Density-matrix bounds for the 2-borylallyl radical (C₃H₆B) as the C1–C2 bond stretches, (5e, 6o)

The model geometry is planar C2v, with these bond lengths in Å: C1–C2, C2–C3 1.39; B–C2 1.56; C1–H1, C3–H5 1.08; C1–H2, C3–H6 1.07; B–H3, B–H4 1.17. Angles: C1–C2–B 120°, H3–B–C2 120°, H1–C1–C2 122°, H2–C1–C2 121°. Dihedral: H1–C1–C2–B 180°. From there C1–C2 is set to r = 1.2, 1.39, 1.7, 2, 2.4, 2.8 and 3.5 Å, the pieces moving rigidly. At each point H is the Coulomb Hamiltonian of 5 electrons in the 6 natural orbitals of a ²A″ CASSCF/6-31G solution, with 12 inner orbitals (12 a′) kept full. This finite model is defined by its integrals in double precision, and its lower bounds say nothing about the continuum.

Orbitals at 1.39 Å (Cs labels; main atomic weights; outer means beyond the valence shells):
1 (a′): σ(C1–C2); C1/C2 2p 76%, C1 2s 11%
2 (a″): π(C–C); C2 2p 48%, C1 2p 26%
3 (a″): nonbonding π; C3 2p 56%, C1 2p 43%
4 (a″): π*(C–C); C2 2p 39%, C1 2p 30%, C3 2p 23%
5 (a′): σ*(C1–C2); C2 2p 29%, C1 2p 27%, C1 2s 22%
6 (a″): partly outer C2 p

E(r) is H's lowest doublet eigenvalue, in millihartree (mEh) from −141.643 hartree. The correlation energy will mean its depth below Φ, the high-spin determinant of these orbitals with most weight in that state. How do the lower bounds hold up along this path, and what do they prove about its shape?

Energy bounds are rounded outwards (lower ones down, upper ones up). The gaps and percentages that follow come from the printed numbers.

⟨H⟩ is linear in the one- and two-electron density matrices (the moments), so its minimum under conditions that every state obeys is a lower bound, here certified in interval arithmetic. The minimizing moments are called the optimum. With annihilators a, occupations n = a†a and their total N, ⟨B†B⟩ ≥ 0 for any linear combination B of monomials aa (D), a†a† (Q) or a†a (G). For aaa (T1) or a†aa (T2), the three-electron terms cancel in ⟨B†B + BB†⟩ ≥ 0. With S_z = S = 1/2, the sum rules are ⟨X(N↑ − 3)⟩ = ⟨X(N↓ − 2)⟩ = ⟨XS₊⟩ = 0 for X = 1 or a†a.

Full CI gives the trial state Ψ (²A″), which is numerically exact, so the gaps below are the lower bounds' own slack.
r | natural occupations | weight of Φ | correlation energy | E ≤
1.2 Å | 1.99 1.94 1.00 0.06 0.01 0.00 | 0.95 | 51.8 | −17.243
1.39 Å | 1.98 1.90 1.00 0.10 0.02 0.00 | 0.91 | 71.0 | −71.294
1.7 Å | 1.96 1.88 1.00 0.12 0.04 0.00 | 0.90 | 73.7 | −42.621
2 Å | 1.91 1.88 1.00 0.11 0.09 0.00 | 0.89 | 78.8 | 8.016
2.4 Å | 1.88 1.76 1.00 0.24 0.12 0.00 | 0.80 | 104 | 61.892
2.8 Å | 1.87 1.51 1.00 0.49 0.12 0.00 | 0.64 | 145 | 89.621
3.5 Å | 1.87 1.18 1.00 0.82 0.13 0.00 | 0.44 | 220 | 102.040
At 3.5 Å, Φ is a poor reference. It may lie well above the Hartree–Fock determinant, which would make the relative gaps there look smaller.

Lower bounds, with each gap as a share of the correlation energy:
r | DQ | DQG | DQG+T1 | DQG+T1+T2
1.2 Å | −93.9 (148%) | −19.35 (4.1%) | −17.742 (0.96%) | −17.275 (0.062%)
1.39 Å | −174.5 (145%) | −74.15 (4.0%) | −72.035 (1.0%) | −71.371 (0.11%)
1.7 Å | −199.1 (212%) | −46.54 (5.3%) | −43.775 (1.6%) | −42.747 (0.17%)
2 Å | −228 (300%) | 3.61 (5.6%) | 6.628 (1.8%) | 7.870 (0.19%)
2.4 Å | −290 (338%) | 57.40 (4.3%) | 60.372 (1.5%) | 61.753 (0.13%)
2.8 Å | −352 (305%) | 85.79 (2.6%) | 88.395 (0.85%) | 89.541 (0.055%)
3.5 Å | −427 (240%) | 99.21 (1.3%) | 101.424 (0.28%) | 102.028 (0.0055%)
mean seconds | 0.2 | 0.4 | 0.8 | 4.4

Next is the DQG optimum, uncertified. An eigenvalue is the least value of a condition's mean square over B with coefficients of norm 1 (– if above −10⁻⁵).
r | DQG gap | largest difference from Ψ's occupations | T1 eigenvalue | T2 eigenvalue | gap closed by T1
1.2 Å | 2.107 | 0.0030 | −0.0015 | −0.0021 | 76%
1.39 Å | 2.856 | 0.0040 | −0.0029 | −0.0041 | 74%
1.7 Å | 3.919 | 0.0059 | −0.0055 | −0.0075 | 71%
2 Å | 4.406 | 0.0089 | −0.0091 | −0.014 | 68%
2.4 Å | 4.492 | 0.0083 | −0.017 | −0.026 | 66%
2.8 Å | 3.831 | 0.0095 | −0.023 | −0.034 | 68%
3.5 Å | 2.83 | 0.011 | −0.027 | −0.038 | 78%

At 1.39 Å, Ψ has the leading weights |221000⟩ 0.912, |211100⟩ 0.056, |201200⟩ 0.017 (digits are occupations of that point's natural orbitals, in order). The DQG optimum violates T2, for example on orbitals 1 [σ(C1–C2)], 2 [π(C–C)], 4 [π*(C–C)] and 5 [σ*(C1–C2)]. Take B₁ = a†₂↓a₁↓a₁↑ and B₂ = a†₄↑a₅↑a₁↑ (braces are anticommutators).
rounded mean of | Ψ | DQG
{B₁†, B₁} = n₁↑n₁↓(1−n₂↓) + (1−n₁↑)(1−n₁↓)n₂↓ = n₂↓ + n₁↑n₁↓ − n₁↑n₂↓ − n₁↓n₂↓ | 0.0695 | 0.0697
{B₂†, B₂} = n₁↑(1−n₄↑)n₅↑ + (1−n₁↑)n₄↑(1−n₅↑) | 0.0013 | −0.0003
{B₁†, B₂} = [n₁↑ + (1−n₁↑)]a†₁↓a†₄↑a₅↑a₂↓ = a†₁↓a†₄↑a₅↑a₂↓ | −0.0071 | −0.0076
The last column's −0.0003 for B₂ is already impossible, and the cross term makes it worse. For B = B₁ + 6B₂, ⟨B†B + BB†⟩ = 0.0697 − 36×0.0003 − 12×0.0076 = −0.0323, against 0.0311 in Ψ. Alone, this 2×2 block gives E ≥ −74.09, closing 2.1% of the gap.

That optimum also violates T1, for example on orbitals 1 [σ(C1–C2)], 3 [nonbonding π] and 5 [σ*(C1–C2)]. For B = a₅↑a₃↑a₁↑, {B†, B} = n₁↑n₃↑n₅↑ + (1−n₁↑)(1−n₃↑)(1−n₅↑) = 1 − n₁↑ − n₃↑ − n₅↑ + n₁↑n₃↑ + n₁↑n₅↑ + n₃↑n₅↑ has the mean 0.0004 in Ψ, but −0.0007 in that optimum. Alone, this inequality gives E ≥ −74.11, closing 1.4% of the gap.

At 2.4 Å, where the DQG gap is largest in mEh, Ψ has the leading weights |221000⟩ 0.802, |201200⟩ 0.084, |211100⟩ 0.046. The DQG optimum violates T1, for example on orbitals 1 [π(C2–C3)], 2 [σ(C1–C2)], 4 [σ*(C1–C2)] and 5 [π*(C2–C3)]. Take B₁ = a₅↓a₅↑a₂↓ and B₂ = a₅↓a₄↑a₁↓.
rounded mean of | Ψ | DQG
{B₁†, B₁} = n₂↓n₅↑n₅↓ + (1−n₂↓)(1−n₅↑)(1−n₅↓) = 1 − n₂↓ − n₅↑ − n₅↓ + n₂↓n₅↑ + n₂↓n₅↓ + n₅↑n₅↓ | 0.1700 | 0.1537
{B₂†, B₂} = n₁↓n₄↑n₅↓ + (1−n₁↓)(1−n₄↑)(1−n₅↓) | 0.0074 | 0.0028
{B₁†, B₂} = [n₅↓ + (1−n₅↓)]a†₂↓a†₅↑a₄↑a₁↓ = a†₂↓a†₅↑a₄↑a₁↓ | −0.0281 | −0.0309
In the last column the cross term's size exceeds the Cauchy–Schwarz limit √(0.1537×0.0028) = 0.0207. For B = B₁ + 4B₂, ⟨B†B + BB†⟩ = 0.1537 + 16×0.0028 − 8×0.0309 = −0.0487, against 0.0636 in Ψ. Alone, this 2×2 block gives E ≥ 57.45, closing 1.1% of the gap.

That optimum also violates T2, for example on orbitals 1 [π(C2–C3)], 2 [σ(C1–C2)], 4 [σ*(C1–C2)] and 5 [π*(C2–C3)]. Take B₁ = a†₁↓a₅↓a₂↑ and B₂ = a†₁↓a₄↓a₁↑.
rounded mean of | Ψ | DQG
{B₁†, B₁} = (1−n₁↓)n₂↑n₅↓ + n₁↓(1−n₂↑)(1−n₅↓) = n₁↓ − n₁↓n₂↑ − n₁↓n₅↓ + n₂↑n₅↓ | 0.141 | 0.138
{B₂†, B₂} = n₁↑(1−n₁↓)n₄↓ + (1−n₁↑)n₁↓(1−n₄↓) | 0.006 | 0.000
{B₁†, B₂} = [(1−n₁↓) + n₁↓]a†₂↑a†₅↓a₄↓a₁↑ = a†₂↑a†₅↓a₄↓a₁↑ | −0.025 | −0.029
In the last column B₂ has a mean square of about zero, which by Cauchy–Schwarz leaves no room for such a cross term. For B = B₁ + 3B₂, ⟨B†B + BB†⟩ = 0.138 + 9×0.000 − 6×0.029 = −0.036, against 0.045 in Ψ. Alone, this 2×2 block gives E ≥ 57.43, closing 0.7% of the gap.

At 3.5 Å, Ψ has the leading weights |221000⟩ 0.443, |201200⟩ 0.272, |211100⟩ 0.212. The DQG optimum violates T1, for example on orbitals 1 [π(C2–C3)], 2 [σ(C1–C2)], 4 [σ*(C1–C2)] and 5 [π*(C2–C3)]. Take B₁ = a₅↑a₄↓a₁↑ and B₂ = a₅↑a₂↑a₁↓.
rounded mean of | Ψ | DQG
{B₁†, B₁} = n₁↑n₄↓n₅↑ + (1−n₁↑)(1−n₄↓)(1−n₅↑) = 1 − n₁↑ − n₄↓ − n₅↑ + n₁↑n₄↓ + n₁↑n₅↑ + n₄↓n₅↑ | 0.011 | 0.006
{B₂†, B₂} = n₁↓n₂↑n₅↑ + (1−n₁↓)(1−n₂↑)(1−n₅↑) | 0.004 | −0.002
{B₁†, B₂} = [n₅↑ + (1−n₅↑)]a†₁↑a†₄↓a₂↑a₁↓ = a†₁↑a†₄↓a₂↑a₁↓ | 0.001 | −0.009
The last column's −0.002 for B₂ is already impossible, and the cross term makes it worse. For B = B₁ + B₂, ⟨B†B + BB†⟩ = 0.006 − 0.002 − 2×0.009 = −0.014, against 0.017 in Ψ. Alone, this 2×2 block gains next to nothing.

One point's lower bound and another's upper bound enclose E(3.5 Å) − E(1.39 Å), which the trial energies put at 173.334.
conditions | at least | at most | width over that
DQG | 99.21 − (−71.294) = 170.504 | 102.040 − (−74.15) = 176.19 | 3.3%
DQG+T1 | 101.424 − (−71.294) = 172.718 | 102.040 − (−72.035) = 174.075 | 0.78%
DQG+T1+T2 | 102.028 − (−71.294) = 173.322 | 102.040 − (−71.371) = 173.411 | 0.051%
DQG proves that 1.39 Å is the lowest of these points in this orbital space, whereas DQ cannot rule out 1.2 Å, 1.7 Å, 2 Å, 2.4 Å, 2.8 Å or 3.5 Å.